4 to 44 fermions held together by anharmonic springs in two dimensions

N identical fermions move in the two-dimensional continuum at zero total momentum, with H = Σpᵢ²/2m + Σv(rᵢⱼ) over all pairs and v(r) = r² + 0.1 r⁴. Units are ħ = m = 1. They have three spin states. Bound the bottom E of the spectrum when these hold 2 + 1 + 1, 4 + 4 + 4, 8 + 8 + 8 or 15 + 15 + 14 particles.

Bounds are rounded outwards (lower ones down, upper ones up), with each boson energy in the summary rounded up. Gaps come from the printed numbers.

Pairs. At zero total momentum H is the sum over pairs of ap² + v with a = 2/N (Hall–Post), so an even pair is above that operator's lowest even level, and an odd pair above its lowest odd one. Even pairs outnumber odd ones by at most Σ(column − row) over the Young diagram whose columns are the spin populations.
Stars. H is also half the sum, over each choice of a central particle, of the others moving independently around it in ap² + v with a = 1/(N − 1) (Lévy-Leblond). They must fill its levels by Pauli's rule. Let Fₙ be the sum of the lowest n states; labels such as 1p count the levels within a partial wave. A spin state with n particles then contributes [(N − n)Fₙ + nFₙ₋₁]/2.
Upper bounds come from determinants of oscillator orbitals, the lowest being exp(−r²/2s), filled in the order x, y, xx, xy, …. With Q quanta, their internal kinetic energy is (Q + (N − 1))/2s, and their potential energy is a sum of Talmi integrals Iₖ, the means of v in the densities r²ᵏ exp(−r²/2s). As v is convex in r², any tangent α + λr² lies below it, and that solvable problem bounds E from the same side (envelope theory).

N = 2 + 1 + 1. At a = 1/2 the even and odd levels are at least 1.502 and 3.080. The diagram gives 2, so at least 2 of the 6 pairs are odd, and E ≥ 4 × 1.502 + 2 × 3.080 ≥ 12.16. At a = 1/3 the lowest states are at or above 1.214 (1s) and 2.481 (1p ×2), so E ≥ F₂ + 4 F₁ = 1 × 3.695 + 4 × 1.214 ≥ 8.55. The determinant has Q = 1 and ⟨H⟩ = 2/s + 4I₀ + 2I₁. At s = 0.309, I₀, I₁, … ≈ 0.694385, 1.46515, so ⟨H⟩ ≈ 6.4725 + 5.7078 and E ≤ 12.19. The tangent at r = 0.932 has α ≈ −0.07545 and λ ≈ 1.174, so E ≥ 6α + 4√(8λ) ≥ 11.80.

N = 4 + 4 + 4. At a = 1/6 the even and odd levels are at least 0.847 and 1.722. The diagram gives −6, so at least 36 of the 66 pairs are odd, and E ≥ 30 × 0.847 + 36 × 1.722 ≥ 87.4. At a = 1/11 the lowest states are at or above 0.620 (1s), 1.256 (1p ×2) and 1.906 (1d ×2), so E ≥ 12 F₄ + 6 F₃ = 12 × 5.038 + 6 × 3.132 ≥ 79.2. The determinant has Q = 12 and ⟨H⟩ = 11.5/s + (1467/64)I₀ + (465/16)I₁ + (129/32)I₂ + (81/16)I₃ + (315/64)I₄. At s = 0.181, I₀, I₁, … ≈ 0.38821, 0.80263, 1.2433, 1.7101, 2.2031, so ⟨H⟩ ≈ 63.54 + 56.74 and E ≤ 120.3. The tangent at r = 0.891 has α ≈ −0.06302 and λ ≈ 1.159, so E ≥ 66α + 23√(24λ) ≥ 117.1.

N = 8 + 8 + 8. At a = 1/12 the even and odd levels are at least 0.593 and 1.200. The diagram gives −60, so at least 168 of the 276 pairs are odd, and E ≥ 108 × 0.593 + 168 × 1.200 ≥ 265.6. At a = 1/23 the lowest states are at or above 0.425 (1s), 0.858 (1p ×2), 1.299 (1d ×2), 1.307 (2s) and 1.747 (1f ×2), so E ≥ 24 F₈ + 12 F₇ = 24 × 9.540 + 12 × 7.793 ≥ 322.4. The determinant has Q = 42 and ⟨H⟩ = 32.5/s + ⟨V⟩. At s = 0.129, ⟨H⟩ ≈ 251.9 + 227.1 and E ≤ 479.0. The tangent at r = 0.872 has α ≈ −0.057818 and λ ≈ 1.1521, so E ≥ 276α + 65√(48λ) ≥ 467.4.

N = 15 + 15 + 14. At a = 1/22 the even and odd levels are at least 0.4350 and 0.8784. The diagram gives −258, so at least 602 of the 946 pairs are odd, and E ≥ 344 × 0.4350 + 602 × 0.8784 ≥ 678.4. At a = 1/43 the lowest states are at or above 0.3094 (1s), 0.6233 (1p ×2), 0.9412 (1d ×2), 0.9455 (2s), 1.2632 (1f ×2), 1.2715 (2p ×2), 1.5891 (1g ×2), 1.6011 (2d ×2) and 1.6052 (3s), so E ≥ 29 F₁₅ + 30 F₁₄ + 7 F₁₃ = 29 × 17.4389 + 30 × 15.8337 + 7 × 14.2326 ≥ 1080.3. The determinant has Q = 116 and ⟨H⟩ = 79.5/s + ⟨V⟩. At s = 0.0955, ⟨H⟩ ≈ 832.5 + 750.1 and E ≤ 1582.6. The tangent at r = 0.859 has α ≈ −0.054447 and λ ≈ 1.1476, so E ≥ 946α + 159√(88λ) ≥ 1546.3.

Summary. The first bound puts every pair in the even level. The gap is between the best lower bound and the upper one, relative to the trial state's kinetic energy.
N | no Pauli rule | parity | stars | envelope | upper bound | gap
2 + 1 + 1 | 9.01 | 12.16 | 8.55 | 11.80 | 12.19 | 0.46% (parity)
4 + 4 + 4 | 55.9 | 87.4 | 79.2 | 117.1 | 120.3 | 5.0% (envelope)
8 + 8 + 8 | 163.6 | 265.6 | 322.4 | 467.4 | 479.0 | 4.6% (envelope)
15 + 15 + 14 | 411.5 | 678.4 | 1080.3 | 1546.3 | 1582.6 | 4.4% (envelope)
Subtracting the energy of a Gaussian state of as many bosons proves that antisymmetry costs at least 12.16 − 9.02 = 3.14 for N = 4, 117.1 − 56.0 = 61.1 for N = 12, 467.4 − 163.8 = 303.6 for N = 24 and 1546.3 − 411.7 = 1134.6 for N = 44.